Lehmann's bounds on three ¹A₁ levels of two electrons on charges 1, 1, 1, 1 and 1/2 (trigonal bipyramid, R = 2 bohr)

Two electrons move in the continuum around fixed point charges: X(1) and X(2) are the poles of a trigonal bipyramid with every edge R, and X(3), X(4) and X(5) go round its equator, where R = 2. In atomic units Ĥ = h₁ + h₂ + 1/r₁₂, with h = −∇²/2 − 1/r_X(1) − 1/r_X(2) − 1/r_X(3) − 1/r_X(4) − (1/2)/r_X(5). Energies omit the Coulomb energy among the centres, 4·(1/2)/2 + 5·1/2 + 1/3.266 ≈ 3.806. The point group is C2v, with X(1) at (0, 1.63, 0.13), X(3) at (1.00, 0, −0.45) and X(5) at (0, 0, 1.28) and the others placed by symmetry. In the sector ¹A₁ (totally symmetric), the levels are E₀ ≤ E₁ ≤ …, with each multiplet counted once. Enclose the lowest few together.

Energy bounds are rounded outwards (lower ones and ρ down, upper ones up), and certified gaps are rounded up. Heights above E₀ and their percentages come from the printed bounds.

The states of h below −0.48 are counted by the eigenvalues above 1 of its Birman–Schwinger kernel. Expanding that in 1425 Sturmians, with a bound on the rest, shows that eigenvalue number 30 is at most 0.961, so there are only 29: 12×a₁ + 7×b₂ + 7×b₁ + 3×a₂. Gaussian orbitals |i⟩ approximate those, and 3×a₁ + b₂ + a₂ + b₁ more allow for correlation. Bounds on their residuals prove h ≥ Σ eᵢ|i⟩⟨i| − 0.48(1 − P), where P projects on all 35. These are the main ones used below, with their radius about the centre of charge, their mean inverse distance from each kind of centre (which shows where they sit) and their e:

orbital | √⟨r²⟩ | ⟨1/r_X(1)⟩ | ⟨1/r_X(3)⟩ | ⟨1/r_X(5)⟩ | e
1a₁ | 1.41 | 0.62 | 0.82 | 0.63 | −2.5226
1b₂ | 1.93 | 0.80 | 0.52 | 0.50 | −1.9053
1b₁ | 1.79 | 0.47 | 0.86 | 0.49 | −1.7943
2a₁ | 1.98 | 0.51 | 0.59 | 0.71 | −1.6169
3a₁ | 2.3 | 0.66 | 0.50 | 0.54 | −1.3696
4a₁ | 3.0 | 0.38 | 0.42 | 0.40 | −1.1318
5a₁ | 2.9 | 0.35 | 0.44 | 0.45 | −0.9974

Without repulsion a configuration has its bare energy, the sum of its e. A state with an electron outside P is only known to lie above −2.5226 − 0.48 = −3.0026, a ceiling on every bound from these orbitals. Bazley's projection restores part of the repulsion: by Cauchy–Schwarz, 1/r₁₂ is at least the operator that is (Q r₁₂ Q)⁻¹ on a set Q of configurations and 0 elsewhere, so that replacement lowers every level.

Alone in Q, a configuration is lifted by 1/⟨r₁₂⟩, which is less than its true ⟨1/r₁₂⟩, while the others stay at their bare energies. The lowest few are:

sector | configuration | bare | ⟨r₁₂⟩ | bare + 1/⟨r₁₂⟩ | ⟨1/r₁₂⟩
¹A₁ | (1a₁)² | −2.5226 − 2.5226 = −5.0452 | 1.823 | −4.50 | 0.704
¹A₁ | 1a₁ 2a₁ | −2.5226 − 1.6169 = −4.1395 | 2.043 | −3.65 | 0.641
¹A₁ | 1a₁ 3a₁ | −2.5226 − 1.3696 = −3.8922 | 2.452 | −3.48 | 0.558
¹A₁ | (1b₂)² | −1.9053 − 1.9053 = −3.8106 | 2.441 | −3.40 | 0.591
¹A₁ | 1a₁ 4a₁ | −2.5226 − 1.1318 = −3.6544 | 3.052 | −3.33 | 0.443
¹A₁ | (1b₁)² | −1.7943 − 1.7943 = −3.5886 | 2.259 | −3.15 | 0.615
¹A₁ | 1a₁ 5a₁ | −2.5226 − 0.9974 = −3.5200 | 2.951 | −3.18 | 0.426

That projection supplies a ρ ≤ Eₙ. Take the lowest n Ritz functions ψ of K correlated Gaussians, with upper bounds λ and residuals r = (Ĥ − λ)ψ. If their matrix of (Ĥ − x)(Ĥ − ρ) has k negative eigenvalues, then at least k levels lie between x and ρ, so Eₙ₋ₖ > x. That is Lehmann's bound. Even with half its kinetic energy, h is certified to stay above −3.1. So with T the electrons' kinetic energy and any s > 0, Ĥ + c ≥ (T + s)/2 for c = 6.2 + s/2. Dividing the product by Ĥ + c gives a weighted bound, in which (ρ + c)μ takes the place of ‖r‖² when x is near λ, for a certified μ ≥ 2⟨r|(T + s)⁻¹|r⟩. For comparison, "one by one" estimates the gap from applying that to single functions from the top down, each taking as its ρ the better of the result for the level above and Bazley's bound on it.

¹A₁ has 15·16/2 (a₁⊗a₁) + 8·9/2 (b₂⊗b₂) + 8·9/2 (b₁⊗b₁) + 4·5/2 (a₂⊗a₂) = 202 configurations. With Q made from the lowest orbitals:

orbitals | size of Q | E₀ ≥ | E₁ ≥ | E₂ ≥ | E₃ ≥
1 | 1 | −4.4966 | −4.1395 | −3.8922 | −3.8106
2 | 2 | −4.4873 | −4.1395 | −3.8922 | −3.6544
3 | 3 | −4.4777 | −4.1395 | −3.8922 | −3.6544
4 | 5 | −4.4716 | −3.8922 | −3.6544 | −3.6488
6 | 12 | −4.4566 | −3.6459 | −3.5200 | −3.5045
9 | 20 | −4.4560 | −3.6386 | −3.5026 | −3.3466
13 | 34 | −4.4520 | −3.6259 | −3.4979 | −3.3153
29 | 140 | −4.4468 | −3.6198 | −3.4901 | −3.3073
32 | 175 | −4.4378 | −3.6171 | −3.4839 | −3.2976
35 | 202 | −4.4362 | −3.6134 | −3.4832 | −3.2973

Take n = 3, ρ = −3.298, s = 1 and c = 6.7. In brackets is each Ritz value's gap to its weighted lower bound, with both rounded outwards:

K | λ₀ | λ₁ | λ₂ | seconds
6 | −4.363 (0.807) | −3.533 (1.085) | −3.395 (1.078) | 0.2
12 | −4.394 (0.176) | −3.561 (0.824) | −3.438 (0.564) | 0.5
24 | −4.407 (0.040) | −3.579 (0.244) | −3.457 (0.304) | 1.3
48 | −4.412 (0.012) | −3.585 (0.052) | −3.464 (0.113) | 3.9
96 | −4.4132 (0.0019) | −3.586 (0.014) | −3.466 (0.022) | 14
192 | −4.41344 (0.00034) | −3.5873 (0.0024) | −3.4670 (0.0039) | 71

At K = 192, the certified gaps compare with the estimates from the matrix's diagonal alone:

level | ‖r‖²/(ρ − λ) | unweighted gap | μ(ρ + c)/(ρ − λ) | weighted gap | one by one
E₀ | 0.0499/1.11544 ≈ 0.045 | 0.045 | 0.000108·3.402/1.11544 ≈ 0.00033 | 0.00034 | 0.00041
E₁ | 0.0560/0.2893 ≈ 0.19 | 0.21 | 0.000194·3.402/0.2893 ≈ 0.0023 | 0.0024 | 0.0054
E₂ | 0.0555/0.1690 ≈ 0.33 | 0.32 | 0.000188·3.402/0.1690 ≈ 0.0038 | 0.0039 | 0.0038

level | leading configurations (uncertified) | best enclosure | height above E₀
E₀ | (1a₁)² 95% | [−4.41378, −4.41344] | —
E₁ | 1a₁ 2a₁ 86% | [−3.5897, −3.5873] | [0.82374, 0.82648] (±0.17%)
E₂ | 1a₁ 3a₁ 64%, (1b₂)² 23% | [−3.4709, −3.4670] | [0.94254, 0.94678] (±0.22%)